Five impenetrable particles of unequal masses

Point particles of masses 4, 3, 4, 4 and 6 keep that order in a hard box of length 1. H = −Σ(1/mᵢ)∂ᵢ², and ψ vanishes at every contact, so this is a billiard in a 5-simplex. Bound its ground energy E, in units of π².

Bounds are rounded outwards (lower ones down, upper ones up). Percentages come from the printed bounds.

Equal masses m are free fermions with E = 55/m, and adding mass lowers E, so 55/6 ≤ E ≤ 55/3.

Let s₀, …, s₅ be the gaps. Their product φ is positive, and its local energy Hφ/φ, whose minimum is a lower bound (Barta), is 1/(2s₀s₁) + 2/(3s₁s₂) + 1/(2s₂s₃) + 1/(2s₃s₄) + 1/(3s₄s₅). Apply AM–GM with the weights (8, 7, 6, 6, 7)/34. The resulting monomial is least at s = (8, 15, 13, 12, 13, 7)/68, so π²E ≥ 8×34³/(7⁷·8⁸·12¹²·13²⁶·15¹⁵·21⁷·24¹²·32⁸·42⁷)^(1/34), or E ≥ 8.268.

Dropping the kinetic energy of every (k + 1)-th particle turns it into a wall that may stand anywhere. A block between walls costs e/length², and by Hölder the blocks together cost at least (Σ∛e)³. Unequal blocks are triangles and tetrahedra, certified by finite elements. Their e and all cube roots are rounded down.

k | frozen particles | blocks' masses and e | cost
1 | 1, 3, 5 | (3) 1/3; (4) 1/4 | (0.693 + 0.629)³ ≥ 2.310
1 | 2, 4 | (4) 1/4; (4) 1/4; (6) 1/6 | (0.629 + 0.629 + 0.550)³ ≥ 5.910
2 | 1, 4 | (3, 4) 1.450; (6) 1/6 | (1.131 + 0.550)³ ≥ 4.750
2 | 2, 5 | (4) 1/4; (4, 4) 5/4 | (0.629 + 1.077)³ ≥ 4.965
2 | 3 | (4, 3) 1.450; (4, 6) 1.031 | (1.131 + 1.010)³ ≥ 9.814
3 | 1, 5 | (3, 4, 4) 3.888 | (1.572)³ ≥ 3.884
3 | 2 | (4) 1/4; (4, 4, 6) 3.062 | (0.629 + 1.452)³ ≥ 9.011
3 | 3 | (4, 3) 1.450; (4, 6) 1.031 | (1.131 + 1.010)³ ≥ 9.814
3 | 4 | (4, 3, 4) 3.835; (6) 1/6 | (1.565 + 0.550)³ ≥ 9.460

Each particle moves in k of its k + 1 rows, so E ≥ 2.310 + 5.910 ≥ 8.220, E ≥ (4.750 + 4.965 + 9.814)/2 ≥ 9.764 and E ≥ (3.884 + 9.011 + 9.814 + 9.460)/3 ≥ 10.72. From above, try Πsᵃ, with a power a for each gap.

gap | adjacent Σ1/m | a | Σ(1/m)/(2a − 1) | mean s
s₀ | 1/4 | 5/4 | 1/6 | 3.5/22.5 = 0.156
s₁ | 1/4 + 1/3 = 7/12 | 3/2 | 7/24 | 4/22.5 = 0.178
s₂ | 1/3 + 1/4 = 7/12 | 3/2 | 7/24 | 4/22.5 = 0.178
s₃ | 1/4 + 1/4 = 1/2 | 3/2 | 1/4 | 4/22.5 = 0.178
s₄ | 1/4 + 1/6 = 5/12 | 3/2 | 5/24 | 4/22.5 = 0.178
s₅ | 1/6 | 1 | 1/6 | 3/22.5 = 0.133

With Σ(2a + 1) = 22.5 and the fourth column's sum, Dirichlet's integral gives π²E ≤ 21.5×20.5×(11/8)/4. A polynomial factor improves on it:

degree | terms | E ≤ | excess over 10.72 | time
0 | 1 | 15.36 | 43% | 4 ms
1 | 6 | 15.17 | 42% | 5 ms
2 | 21 | 14.19 | 32% | 6 ms
3 | 56 | 13.92 | 30% | 8 ms

So 10.72 ≤ E ≤ 13.92, where the lower bound is that of k = 3. The last trial state has the mean gaps (0.143, 0.190, 0.191, 0.181, 0.170, 0.125).